Stark shift of thioacetyl chloride at 80 kV/cm

Treat thioacetyl chloride (SMILES CC(=S)Cl) as a rigid rotor with principal axes a, b and c, ignoring nuclear spin. Its calculated dipole (B3LYP/def2-SVPD) is 0.5 D along the a axis and 2.08 D along the b axis. With no angular momentum about the field, a state is a function of the field's direction n = (x, y, z) in the frame (a, b, c). In GHz, with its rounded rotational constants, a coupling of 0.5034 per D·kV/cm and L = −i n×∇ on the unit sphere,

H = 6.9 L_x² + 3.36 L_y² + 2.29 L_z² − 20.1x − 83.8y.

Bound its lowest eigenvalue E, and how well 80 kV/cm orients the dipole. All claims are about this model, not about experiment.

Bounds, including derived ones and any figure marked "at least", are rounded outwards (lower ones down, upper ones up), and the field term's minimum is rounded down. Gaps and percentages come from the printed bounds.

The field term alone gives E ≥ −86.1769. To use the kinetic energy, take Barta's bound E ≥ min Hψ/ψ with ψ = exp(k·n). The linear part of this local energy is (5.65k_x − 20.1)x + (9.19k_y − 83.8)y, when k_z = 0, and the rest is −6.9(n×k)_x² − 3.36(n×k)_y² − 2.29(n×k)_z². Cancelling the linear part, with k ≈ (3.56, 9.12, 0), proves E ≥ −617, worse than before. The better choice k = (0.6, 2.3, 0) has

Hψ/ψ ≈ −16.71x − 62.663y − 12.114x² + 6.32xy − 0.824y² − 37.711z².

Add 37.72(x² + y² + z² − 1), which is zero, and complete the squares:

25.61(x + 0.1234y − 0.3263)² + 36.51(y − 0.83)² + 0.0094z² − 65.596.

Done in exact fractions, this gives E ≥ −65.60.

From above, k = (0.8, 3, 0) has |⟨n⟩| = coth 2|k| − 1/(2|k|) = 0.838969, with |k| = 3.10483, and energy (0.838969/3.10483)(2.825·0.8² + 4.595·3² − 20.1·0.8 − 83.8·3). Hence E ≤ −60.61.

For a convergent ladder, keep the spherical harmonics up to J, and within the rest replace the field term by its minimum, about −86.1769. That lowers H and leaves only shell J + 1 coupled; higher shells lie above 2.29(J + 2)(J + 3) − 86.1769. At J = 0 the coupled levels solve E = −20.1²/[3(−80.53 − E)] − 83.8²/[3(−76.99 − E)], the rest of shell 1 lies at −75.92, and the bound is the least of all these.

J | lower | Ritz (upper) | gap/|E| | time
0 | −102 | 0 | 167% | 5 ms
1 | −90 | −45 | 74% | 7 ms
2 | −76 | −57 | 31% | 7 ms
3 | −63.5 | −60.5 | 4.9% | 5 ms
4 | −61.27 | −61.07 | 0.33% | 7 ms
5 | −61.150 | −61.139 | 0.018% | 9 ms
6 | −61.14491 | −61.14445 | 0.00075% | 10 ms
7 | −61.144729 | −61.144714 | 2.5×10⁻⁵% | 10 ms
8 | −61.144725 | −61.144723 | 3.3×10⁻⁶% | 20 ms

So the exponentials miss E by 7.3% from below and 0.87% from above, and the ladder passes them at J = 3 and J = 4. Second-order perturbation theory, −(20.1²/5.65 + 83.8²/9.19)/3 = −279, is too low by at least 210. Harmonic libration about the field, with quanta 19.87 and 34.00, gives half their sum less 86.1769, or −59.24, too high by at least 1.9. Taken alone, the dipole along a gives [−10.925, −10.924] and the dipole along b gives [−58.909, −58.908]; their sum is too low by at least 8.6.

E is concave in the field, and its slope against the relative field is −√(20.1² + 83.8²)⟨cos⟩, for the angle between dipole and field. At 79.2 and 80.8 kV/cm it is at least −60.41854 and −61.8716, against at most −61.14472 midway. So (−60.41854 + 61.14472)/0.01 ≤ √(20.1² + 83.8²)⟨cos⟩ ≤ (−61.14472 + 61.8716)/0.01, and for thioacetyl chloride ⟨cos⟩ lies in [0.84266, 0.84348]. The last Ritz state has ⟨n⟩ = (0.219, 0.814, 0), uncertified, for a dipole along (0.233, 0.972, 0). The next eigenvalue of this H, 5.65 above E without a field, lies in [−41.02404, −41.02402] by the last row's matrices, which is 20.1206 to 20.1208 above it.

Gaps and ratios use the printed bounds unless stated. Intermediate decimals and uncertified values are each rounded from full precision. The comparisons with E use the table's best bounds, which are tighter than the worked exponentials'.